How many s, p, d, f and g electrons does Ac¹⁸⁺ have?

The actinium ion Ac¹⁸⁺ has 71 electrons and a fixed nucleus, with H = Σᵢ(−½∇ᵢ² − 89/rᵢ) + W (continuum, nonrelativistic, atomic units), where W sums 1/rᵢⱼ over 2485 pairs. Let n count the electrons with orbital angular momentum l. Bound ⟨n⟩ in an exact ground state, of energy E.

Bounds are rounded outwards (lower ones down, upper ones up). The gap and percentages come from the printed numbers.

The Hartree–Fock determinant [Xe] 4f¹⁴ 5d³ ⁴F gives E ≤ −23614. So for any number t, a lower bound L on H + tn gives, in the ground state, t⟨n⟩ ≥ L − E ≥ L + 23614. Smearing the 71 electrons to Gaussians of width s lowers their repulsion, and their difference from a screening charge (charges q shaped like exp(−r²/a²)) has a positive Coulomb energy. Dropping that square gives Onsager's inequality W ≥ Σᵢu(rᵢ) − D, with u(r) = maxₛ[Σq erf(r/√(a² + s²))/r − 1/(√(2π)s)] and D = ΣΣqq′/√(π(a² + a′²)). That leaves independent electrons, whose lowest levels we add up. At t = 0, (q, a) = (3.5, 0.023), (13.3, 0.081), (31.4, 0.24), (22.6, 0.56) gives D ≤ 8157.98 (the unrounded sum of self-energies near 212, 871, 1639, 364 and cross terms near 624, 514, 159, 1860, 599, 1314). At a few radii, with one term for each Gaussian and the smeared electron's self-energy last, adding the terms as rounded:

r | best s | u(r) | screened charge 89 − ru
0.01 | 0.012 | 145 + 182 + 147 + 46 − 33 = 487 | 84.1
0.03 | 0.017 | 101 + 174 + 147 + 45 − 23 = 444 | 75.7
0.1 | 0.036 | 35.0 + 118.3 + 138.1 + 45.0 − 11.1 = 325.3 | 56.5
0.3 | 0.085 | 11.7 + 44.3 + 94.7 + 41.1 − 4.7 = 187.1 | 32.9
1 | 0.34 | 3.50 + 13.30 + 31.38 + 21.90 − 1.17 = 68.91 | 20.1

Lower bounds on the filled levels of −½∇² − 89/r + u are 1s² −3488.72, 2s² −617.20, 2p⁶ −598.61, 3s² −165.81, 3p⁶ −156.43, 3d¹⁰ −138.49, 4s² −52.00, 4p⁶ −47.62, 4d¹⁰ −39.36, 4f¹⁴ −27.92, 5s² −21.06, 5p⁶ −19.27, 5d³ −16.04, so E ≥ −15838.66 − 8157.98 ≥ −23997. That gap, 383 or 1.6% of the upper bound's size, gets divided by t, so t can't be small, while a large t distorts the atom.

The term tn shifts every level of one l by t, so t > 0 bounds the count from below and t < 0 from above. Each time the screening is refitted and the levels are refilled. An l that the determinant leaves empty is only lowered. The table has the best t tried from a round series, and, if that gives information, a smaller and a larger one.

l | t | L | count
s | 100 | −23314 | ≥ 3.0
s | 200 | −22808 | ≥ 4.0
s | 500 | −21608 | ≥ 4.0
s | −20 | −24256 | ≤ 32.1
s | −50 | −24905 | ≤ 25.9
s | −100 | −26676 | ≤ 30.7
p | 70 | −22918 | ≥ 9.9
p | 150 | −21958 | ≥ 11.0
p | 300 | −21025 | ≥ 8.6
p | −20 | −24539 | ≤ 46.3
p | −50 | −25637 | ≤ 40.5
p | −100 | −28130 | ≤ 45.2
d | 70 | −22984 | ≥ 9.0
d | 150 | −22213 | ≥ 9.3
d | 300 | −22153 | ≥ 4.8
d | −20 | −24581 | ≤ 48.4
d | −50 | −25813 | ≤ 44.0
d | −100 | −28341 | ≤ 47.3
f | 3000 | −23721 | ≥ −0.1 (no information)
f | −20 | −24423 | ≤ 40.5
f | −50 | −25320 | ≤ 34.2
f | −100 | −27435 | ≤ 38.3
g | −15 | −24046 | ≤ 28.8
g | −30 | −24255 | ≤ 21.4
g | −70 | −25435 | ≤ 26.1

With the s levels raised by 200, (q, a) = (3.2, 0.022), (13.1, 0.078), (30.5, 0.24), (24.1, 0.59) gives D ≤ 7877.77 and, per electron, the lower bounds 1s² −3296.72, 2p⁶ −605.85, 2s² −424.22, 3p⁶ −162.08, 3d¹⁰ −144.47, 4p⁶ −50.55, 4d¹⁰ −42.36, 4f¹⁴ −31.14, 5p⁶ −20.17, 5d⁹ −16.86, so H + tn ≥ −14929.78 − 7877.77 ≥ −22808. Compared with t = 0, the filling has 6 more in 5d, with 2 fewer in 3s, 2 fewer in 4s and 2 fewer in 5s. Hence the s count is ≥ (−22808 + 23614)/200 ≥ 4.0.

With the p levels raised by 150, (q, a) = (2.9, 0.021), (11.5, 0.073), (29, 0.21), (27.4, 0.6) gives D ≤ 7765.09 and, per electron, the lower bounds 1s² −3499.70, 2s² −625.85, 2p⁶ −457.74, 3s² −172.71, 3d¹⁰ −145.75, 4s² −56.98, 4d¹⁰ −44.43, 4f¹⁴ −33.11, 5s² −22.93, 5d¹⁰ −17.66, 3p⁶ −13.49, 5f⁵ −13.38, so H + tn ≥ −14192.56 − 7765.09 ≥ −21958. Compared with t = 0, the filling has 7 more in 5d and 5 more in 5f, with 6 fewer in 4p and 6 fewer in 5p. Hence the p count is ≥ (−21958 + 23614)/150 ≥ 11.0.

With the d levels lowered by 50, (q, a) = (3.8, 0.024), (16.7, 0.089), (27.2, 0.28), (22.4, 0.97) gives D ≤ 6900.31 and, per electron, the lower bounds 1s² −3511.68, 2s² −641.16, 2p⁶ −622.27, 3d¹⁰ −213.11, 3s² −190.20, 3p⁶ −180.89, 4d¹⁰ −107.70, 5d¹⁰ −74.92, 4s² −69.95, 4p⁶ −65.65, 6d¹⁰ −62.71, 7d⁵ −57.75, so H + tn ≥ −18911.99 − 6900.31 ≥ −25813. Compared with t = 0, the filling has 7 more in 5d, 10 more in 6d and 5 more in 7d, with 14 fewer in 4f, 2 fewer in 5s and 6 fewer in 5p. Hence the d count is ≤ (−25813 + 23614)/(−50) ≤ 44.0.

Taking the best rows, and that each count lies between 0 and 71:

l | determinant | certified
s | 2 + 2 + 2 + 2 + 2 | 4.0 to 25.9
p | 6 + 6 + 6 + 6 | 11.0 to 40.5
d | 10 + 10 + 3 | 9.3 to 44.0
f | 14 | 0.0 to 34.2
g | 0 | 0.0 to 21.4

The lower bounds account for 24.3 of the 71 electrons, or 34%. The table shows a positive mean count for s, p and d, and leaves that open for f and g.